Density-matrix bounds for HOF and As at infinite separation

A is hypofluorous acid (HOF). The model geometry is Cs, with these bond lengths in Å: O–F 1.40; O–H 0.97. Angle: H–O–F 99°. H_A is its Coulomb Hamiltonian in the natural orbitals of a ¹A′ CASSCF(4,4)/STO-3G solution (Cs labels), with 7 inner orbitals (5 a′, 2 a″) kept full. It is counted from the determinant with occupations |2200⟩, at −172.3690 hartree.
1 (a′): σ(O–H); O 2p 64%, H 1s 35%
2 (a′): σ(O–F); F 2p 52%, O 2p 46%
3 (a′): σ*(O–F); O 2p 48%, F 2p 44%
4 (a′): σ*(O–H); H 1s 61%, O 2p 31%

B is the quartet As atom. H_B is its Coulomb Hamiltonian in the natural orbitals of a ⁴Au CASSCF(5,4)/def2-TZVP solution (D2h labels), with 14 inner orbitals (5 ag, 1 b₁g, 1 b₂g, 1 b₃g, 2 b₁u, 2 b₂u, 2 b₃u) kept full. It is counted from the determinant with occupations |2111⟩, at −2234.1932 hartree.
5 (ag): 4s
6 (b₁u), 7 (b₂u), 8 (b₃u): 4p

E is the lowest energy, in millihartree (mEh), of H = H_A + H_B with 9 electrons, in any spin and shared in any way between these fixed orbitals. This finite model is defined by its integrals in double precision, and its lower bounds say nothing about the continuum. Does a lower bound for the whole equal the sum of those for the parts?

Energy bounds are rounded outwards (lower ones down, upper ones up). The gaps and percentages that follow come from the printed numbers.

⟨H⟩ is linear in the one- and two-electron density matrices (the moments), so its minimum under conditions that every state obeys is a lower bound, here certified in interval arithmetic. The minimizing moments are called the optimum. With annihilators a, occupations n = a†a and their total N, ⟨Y†Y⟩ ≥ 0 for any linear combination Y of monomials aa (D), a†a† (Q) or a†a (G). For aaa (T1) or a†aa (T2), the three-electron terms cancel in ⟨Y†Y + YY†⟩ ≥ 0. T2′ is ⟨Y†Y + CC†⟩ ≥ 0, where C is of type a†aa and Y adds single annihilators to it.

With 4 electrons, A's lowest singlet has the leading weights |2200⟩ 0.944, |2020⟩ 0.041, |0202⟩ 0.011, |1111⟩ 0.0029. H conserves N_A, the number of electrons on A, so each part can be bounded alone at each charge, by DQG from below and full CI from above.
N_A | charges | spins of the trial states | E_A in | E_B in | sum in
2 | HOF²⁺ + As²⁻ | 1, 1/2 | [1673.1, 1673.2] | [460.3, 460.4] | [2133.4, 2133.6]
3 | HOF⁺ + As⁻ | 1/2, 1 | [511.5, 513.5] | [68.2, 68.3] | [579.7, 581.8]
4 | HOF + As | 0, 3/2 | [−83.575, −81.243] | [−0.001, 0.001] | [−83.576, −81.242]
5 | HOF⁻ + As⁺ | 1/2, 1 | [379.9, 382.5] | [356.5, 359.9] | [736.4, 742.4]
6 | HOF²⁻ + As²⁺ | 1, 1/2 | [1459.4, 1459.5] | [1041.5, 1044.9] | [2500.9, 2504.4]
By the same method, the other splits lie above 4552. So −83.576 ≤ E ≤ −81.242, and this model's lowest split is HOF + As. T1 and T2′ on each part raise the lower bound to −81.275. The trial energy of HOF⁺ + As⁻ is 663.042 mEh higher. This transfer energy is not the real species', since the orbitals were optimized for HOF + As, and favour those charges. The correlation energy, −E, is thus 81.242 mEh.

Now bound all 8 orbitals together, with spin-averaged moments and only ⟨X(N − 9)⟩ = 0 for X = 1 or a†a. The integer cuts are ⟨(N_A − j)(N_A − j − 1)⟩ ≥ 0 for whole j, which hold since no integer lies between j and j + 1. Gaps are to the numerically exact trial energy, −81.242. The last four columns are rounded, uncertified moments of each optimum.
conditions | E ≥ | gap over correlation energy | seconds | ⟨N_A⟩ | its variance | ⟨H_A⟩ | ⟨H_B⟩
DQ | −2408 | 2864% | 0.1 | 4.500 | −8.750 | −1258.7 | −1149.3
DQ, and variance ≥ 0 | −264.4 | 225% | 0.1 | 4.000 | 0.000 | −264.3 | 0.0
DQG | −83.62 | 2.9% | 0.3 | 4.000 | 0.000 | −83.6 | 0.0
DQG+T1 | −81.446 | 0.25% | 0.6 | 4.000 | 0.000 | −81.4 | 0.0
DQG, plus T1 and T2′ on each part | −81.288 | 0.057% | 0.7 | 4.000 | 0.000 | −81.3 | 0.0
DQG+T1+T2′ | −81.274 | 0.039% | 2.4 | 4.000 | 0.000 | −81.3 | 0.0
DQG and integer cuts | −83.62 | 2.9% | 0.4 | 4.000 | 0.000 | −83.6 | 0.0
DQG+T1+T2′ and integer cuts | −81.274 | 0.039% | 2.2 | 4.000 | 0.000 | −81.3 | 0.0

DQ allows a negative variance, which G forbids with Y = N_A − 4.500. Variance ≥ 0 alone brings 92% of G's gain. DQG on the whole is 0.044 mEh (0.054% of the correlation energy) below DQG on the parts. Its occupations are 1.97, 1.91, 0.09, 0.03, 2.00, 1.00, 1.00, 1.00, against 1.97, 1.91, 0.09, 0.03, 2.00, 1.00, 1.00, 1.00 in Ψ, the product of the two trial states, each averaged over its spin.

The DQG optimum violates T1 within one part, for example on orbitals 1 [A: σ(O–H)], 2 [A: σ(O–F)], 3 [A: σ*(O–F)] and 4 [A: σ*(O–H)]. Take Y₁ = a₄↓a₄↑a₂↑ and Y₂ = a₄↑a₃↓a₁↑ (braces are anticommutators).
rounded mean of | Ψ | DQG
{Y₁†, Y₁} = n₂↑n₄↑n₄↓ + (1−n₂↑)(1−n₄↑)(1−n₄↓) = 1 − n₂↑ − n₄↑ − n₄↓ + n₂↑n₄↑ + n₂↑n₄↓ + n₄↑n₄↓ | 0.0525 | 0.0522
{Y₂†, Y₂} = n₁↑n₃↓n₄↑ + (1−n₁↑)(1−n₃↓)(1−n₄↑) | 0.0006 | −0.0004
{Y₁†, Y₂} = −[n₄↑ + (1−n₄↑)]a†₂↑a†₄↓a₃↓a₁↑ = −a†₂↑a†₄↓a₃↓a₁↑ | 0.0049 | 0.0080
The last column's −0.0004 for Y₂ is already impossible, and the cross term makes it worse. For Y = Y₁ − 4Y₂, ⟨Y†Y + YY†⟩ = 0.0522 − 16×0.0004 − 8×0.0080 = −0.0182, against 0.0229 in Ψ. Adding this 2×2 block gives E ≥ −83.45, closing 7.1% of the gap.

The DQG optimum violates T2 within one part, for example on orbitals 1 [A: σ(O–H)], 2 [A: σ(O–F)], 3 [A: σ*(O–F)] and 4 [A: σ*(O–H)]. Take Y₁ = a†₁↓a₂↓a₂↑ and Y₂ = a†₄↑a₃↑a₂↑.
rounded mean of | Ψ | DQG
{Y₁†, Y₁} = (1−n₁↓)n₂↑n₂↓ + n₁↓(1−n₂↑)(1−n₂↓) = n₁↓ − n₁↓n₂↑ − n₁↓n₂↓ + n₂↑n₂↓ | 0.0527 | 0.0514
{Y₂†, Y₂} = n₂↑n₃↑(1−n₄↑) + (1−n₂↑)(1−n₃↑)n₄↑ | 0.0008 | −0.0004
{Y₁†, Y₂} = [n₂↑ + (1−n₂↑)]a†₂↓a†₄↑a₃↑a₁↓ = a†₂↓a†₄↑a₃↑a₁↓ | −0.0049 | −0.0080
The last column's −0.0004 for Y₂ is already impossible, and the cross term makes it worse. For Y = Y₁ + 4Y₂, ⟨Y†Y + YY†⟩ = 0.0514 − 16×0.0004 − 8×0.0080 = −0.0190, against 0.0263 in Ψ. Adding this 2×2 block gives E ≥ −83.38, closing 10% of the gap. Some tries that closed less are left out.